The band edge of a layered potential

(a) A particle on the line has H = −d²/dx² + V (ħ²/2m = 1). V is periodic, and each period has layers of widths w = (1/2, 1, 1/4) and heights h = (0, 2, 1). Enclose the bottom E₀ of the spectrum.
(b) As in (a), with h = (0, 4, 1).
(c) As in (a), with h = (0, 6, 1).

Bounds are rounded outwards (lower ones down, upper ones up), the free gap is rounded down, and the rank-one test's sum is rounded up. Percentages come from the rounded numbers as printed.

(a) The bottom belongs to a periodic function, and H ≥ V + W′ − W² for any W. The mean of V is μ = (2 + 1/4)/(7/4) = 9/7, an upper bound. With W′ = μ − V, W passes the interfaces at 0, 9/14, −1/14, 0 plus a constant, so centring it gives E₀ ≥ 9/7 − (5/14)² = 227/196 > 1.15816.

On one period −d²/dx² ≥ Δ(1 − |1⟩⟨1|), with Δ ≤ 4π²/(Σw)², the free gap, and |1⟩ the normalized constant. By Cauchy–Schwarz, H ≥ E if E < Δ and Σw/(h + Δ − E) ≤ Σw/Δ. Here 64π²/49 > 25/2 = Δ, and E = 61/50 passes the rank-one test: 25/564 + 25/332 + 25/1228 ≤ 0.139986 ≤ 7/50. So E₀ ≥ 61/50 = 1.22.

For an upper bound let g be periodic with mean zero and g″ = V − μ, so that ∫Vg = −∫g′². At depth t in each layer, the first-order correction is
  g = 15/224 + t/4 − 9t²/14: ∫g′² = 31/1568, ∫g² = 4523/1505280
  g = 1/32 − 11t/28 + 5t²/14: ∫g′² = 103/2352, ∫g² = 443/150528
  g = −1/224 + 9t/28 − t²/7: ∫g′² = 193/9408, ∫g² = 23/61440
In all ∫g′² = 113/1344, ∫g² = 2719/430080 and ∫(V − μ)g² = −703/376320. So 1 + g gives E₀ ≤ 9/7 + (−113/1344 − 703/376320)/(7/4 + 2719/430080) < 1.23678.

So 1.22000 ≤ E₀ ≤ 1.23678, a gap of 34% of the depth below V's mean (0.0490). Numerically (uncertified) E₀ ≈ 1.236747. On the same scale the lower bounds 1.15816 and 1.22000 miss it by 160% and 34%, and the upper bounds 1.28572 and 1.23678 by 100% and 0.067%.

(b) The mean of V is μ = (4 + 1/4)/(7/4) = 17/7, an upper bound. With W′ = μ − V, W passes the interfaces at 0, 17/14, −5/14, 0 plus a constant, so centring it gives E₀ ≥ 17/7 − (11/14)² = 355/196 > 1.81122.

Here 64π²/49 > 25/2 = Δ, and E = 32/15 passes the rank-one test: 15/311 + 30/431 + 15/682 ≤ 0.13984 ≤ 7/50. So E₀ ≥ 32/15 > 2.13333.

At depth t in each layer, the first-order correction is
  g = 5/32 + 11t/28 − 17t²/14: ∫g′² = 397/4704, ∫g² = 18787/1505280
  g = 11/224 − 23t/28 + 11t²/14: ∫g′² = 487/2352, ∫g² = 69/5120
  g = 3/224 + 3t/4 − 5t²/7: ∫g′² = 793/9408, ∫g² = 513/200704
In all ∫g′² = 505/1344, ∫g² = 12263/430080 and ∫(V − μ)g² = −4811/376320. So 1 + g gives E₀ ≤ 17/7 + (−505/1344 − 4811/376320)/(7/4 + 12263/430080) < 2.21012.

So 2.13333 ≤ E₀ ≤ 2.21012, a gap of 35% of the depth below V's mean (0.219). Numerically (uncertified) E₀ ≈ 2.209804. On the same scale the lower bounds 1.81122 and 2.13333 miss it by 182% and 35%, and the upper bounds 2.42858 and 2.21012 by 100% and 0.14%.

(c) The mean of V is μ = (6 + 1/4)/(7/4) = 25/7, an upper bound. With W′ = μ − V, W passes the interfaces at 0, 25/14, −9/14, 0 plus a constant, so centring it gives E₀ ≥ 25/7 − (17/14)² = 411/196 > 2.0969.

Here 64π²/49 > 25/2 = Δ, and E = 29/10 passes the rank-one test: 5/96 + 5/78 + 5/212 ≤ 0.13978 ≤ 7/50. So E₀ ≥ 29/10 = 2.9.

At depth t in each layer, the first-order correction is
  g = 55/224 + 15t/28 − 25t²/14: ∫g′² = 925/4704, ∫g² = 175/6144
  g = 15/224 − 5t/4 + 17t²/14: ∫g′² = 1159/2352, ∫g² = 23927/752640
  g = 1/32 + 33t/28 − 9t²/7: ∫g′² = 603/3136, ∫g² = 6749/1003520
In all ∫g′² = 395/448, ∫g² = 1921/28672 and ∫(V − μ)g² = −1049/25088. So 1 + g gives E₀ ≤ 25/7 + (−395/448 − 1049/25088)/(7/4 + 1921/28672) < 3.0632.

So 2.9000 ≤ E₀ ≤ 3.0632, a gap of 32% of the depth below V's mean (0.510). Numerically (uncertified) E₀ ≈ 3.06192. On the same scale the lower bounds 2.0969 and 2.9000 miss it by 189% and 32%, and the upper bounds 3.5715 and 3.0632 by 100% and 0.25%.